Lower bounds from smaller clusters, for a negative biexciton with hole mass 1 and electron masses 3, 3 and 1 in a plane

Five point charges move in a continuous plane, with H = Σ pᵢ²/2mᵢ + Σᵢ<ⱼ qᵢqⱼ/rᵢⱼ and ħ = 1. Particles 1 to 5 have charges −1, −1, +1, +1, −1 and masses 3, 3, 1, 1, 1. E is the bottom of the spectrum, at zero total momentum, with identical particles symmetric in space. Labels such as 13 name groups of particles. Bound E by splitting H.

Bounds are rounded outwards (lower ones down, upper ones up), with each ν in the sums over pairs rounded down. Gaps, and percentages of them, come from the printed numbers.

If H is split into pieces, E is at least the sum of their ground energies. An attraction −g/r with kinetic energy νk²/2, where the momentum k is conjugate to the separation, has the ground energy −2g²/ν. An isolated pair has ν = 1/mᵢ + 1/mⱼ:
attracting pairs | g | ν | energy alone
13, 14, 23, 24 | 1 | 4/3 | −1.5
35, 45 | 1 | 2 | −1

Drop the repulsions (12, 15, 25, 34) and divide each particle's kinetic energy equally among its attractions. Rounded down, the pairs get ν₁₃ = ν₁₄ = ν₂₃ = ν₂₄ = 0.5; ν₃₅ = ν₄₅ = 5/6, so E ≥ −2[4 × 1/0.5 + 2 × 1/(5/6)] = −20.800. Better, particle 1 gives 0.5 to 13 and 0.5 to 14; 2 gives 0.5 to 23 and 0.5 to 24; 3 gives 0.45 to 13, 0.44 to 23 and 0.11 to 35; 4 gives 0.45 to 14, 0.44 to 24 and 0.11 to 45; 5 gives 0.5 to 35 and 0.5 to 45. Then ν₁₃ = ν₁₄ = 0.6166; ν₂₃ = ν₂₄ = 0.6066; ν₃₅ = ν₄₅ = 0.61, and E ≥ −2[2 × 1/0.6166 + 2 × 1/0.6066 + 2 × 1/0.61] ≥ −19.639.

At zero total momentum p₁ can be eliminated, and any combination Σcₙpₙ with cⱼ − cᵢ = 1 (and c₁ = 0) is conjugate to the separation of i and j. A semidefinite program picks
k₁₃ = 0.443p₂ + p₃ + 0.309p₄ + 0.455p₅, ν₁₃ = 0.846
k₁₄ = 0.443p₂ + 0.309p₃ + p₄ + 0.455p₅, ν₁₄ = 0.846
k₂₃ = −0.443p₂ + 0.557p₃ − 0.134p₄ + 0.012p₅, ν₂₃ = 0.846
k₂₄ = −0.443p₂ − 0.134p₃ + 0.557p₄ + 0.012p₅, ν₂₄ = 0.846
k₃₅ = −0.329p₃ + 0.088p₄ + 0.671p₅, ν₃₅ = 1.089
k₄₅ = 0.088p₃ − 0.329p₄ + 0.671p₅, ν₄₅ = 1.089
To three decimals, Σνk² is 0.664p₂² + 1.331p₃² + 1.331p₄² + 1.331p₅² + 0.664p₂·p₃ + 0.664p₂·p₄ + 0.664p₂·p₅ + 0.667p₃·p₄ + 0.664p₃·p₅ + 0.664p₄·p₅, and twice the kinetic energy is 0.667p₂² + 1.333p₃² + 1.333p₄² + 1.333p₅² + 0.667p₂·p₃ + 0.667p₂·p₄ + 0.667p₂·p₅ + 0.667p₃·p₄ + 0.667p₃·p₅ + 0.667p₄·p₅. Unrounded, the latter minus the former is positive semidefinite. So E ≥ −2[4 × 1/0.846 + 2 × 1/1.089] ≥ −13.130.

A triple can also keep part of a repulsion. Each takes a positive part of the kinetic form, which fixes its three ν (rounded here, with their shares of the isolated values; the rest of each is spent in triples that lack that pair). Its energy is at least inf (hφ)/φ for its Hamiltonian h and any φ > 0 (Barta). Here log φ is a polynomial of 255 terms in compactified distances, and Bernstein expansions verify the infimum. With optimized shares:
134 (and likewise 234): potential −0.32/r₁₃ − 0.32/r₁₄ + 0.445/r₃₄, with ν₁₃ = 0.3400 (26%), ν₁₄ = 0.3400 (26%), ν₃₄ = 0.0418 (2.1%). Its pair 13 alone would have −0.6024, and the triple is above −0.6087.
123 (and likewise 124): potential −0.36/r₁₃ − 0.36/r₂₃ + 0.5/r₁₂, with ν₁₃ = 0.4201 (32%), ν₂₃ = 0.4201 (32%), ν₁₂ = 0.0216 (3.2%). Its pair 13 alone would have −0.6170, and the triple is above −0.6376.
135 (and likewise 145, 235, 245): potential −0.32/r₁₃ − 0.45/r₃₅ + 0.5/r₁₅, with ν₁₃ = 0.3642 (27%), ν₃₅ = 0.6753 (34%), ν₁₅ = 0.1259 (9.4%). Its pair 35 alone would have −0.5997, and the triple is above −0.6079.
345: potential −0.1/r₃₅ − 0.1/r₄₅ + 0.11/r₃₄, with ν₃₅ = 0.1972 (9.9%), ν₄₅ = 0.1972 (9.9%), ν₃₄ = 0.0058 (0.29%). Its pair 35 alone would have −0.1014, and the triple is above −0.1256.
So E ≥ −2 × 0.6087 − 2 × 0.6376 − 4 × 0.6079 − 0.1256 ≥ −5.050.

From above, 300 correlated Gaussians give E ≤ −3.437, in ball arithmetic. Relative to that energy:
pieces | E ≥ | gap | seconds
pairs, equal shares | −20.800 | 505% | –
pairs, tuned shares | −19.639 | 471% | –
pairs, mixed momenta | −13.130 | 282% | 0.02
triples | −5.050 | 47% | 140
Thus −5.050 ≤ E ≤ −3.437, from the row for triples. Triples close 83% of the gap that pairs leave.

The rest is uncertified. The triples' own trial energies add up to −4.996, so up to about 3.3% of their gap comes from bounding them, and the rest from the splitting. With the repulsions dropped, the best triples would give about −12.4. In the Gaussian state the repulsion is 1.28 (12), 1.50 (15, 25) and 1.29 (34), or 42% of the pairs' gap of 9.693. Each triple's mean in that state exceeds its bound. The last column is the loss, relative to |E|, of the best splitting without that triple and its copies.
triple | mean | excess, over all copies | loss without it
134 (×2) | −0.4012 | 0.4150 | 24%
123 (×2) | −0.4704 | 0.3344 | 42%
135 (×4) | −0.4198 | 0.7524 | 63%
345 | −0.0150 | 0.1106 | 0.61%

The relaxations' optimal ⟨1/r⟩, beside the Gaussian state's:
pairs | coupling | pairs' optimum | triples' optimum | Gaussians
12 | +1 | dropped | 0.92 | 1.28
13, 14, 23, 24 | −1 | 4.73 | 2.4 | 2.22
15, 25 | +1 | dropped | 0.65 | 0.751
34 | +1 | dropped | 0.76 | 1.29
35, 45 | −1 | 3.67 | 1.7 | 1.04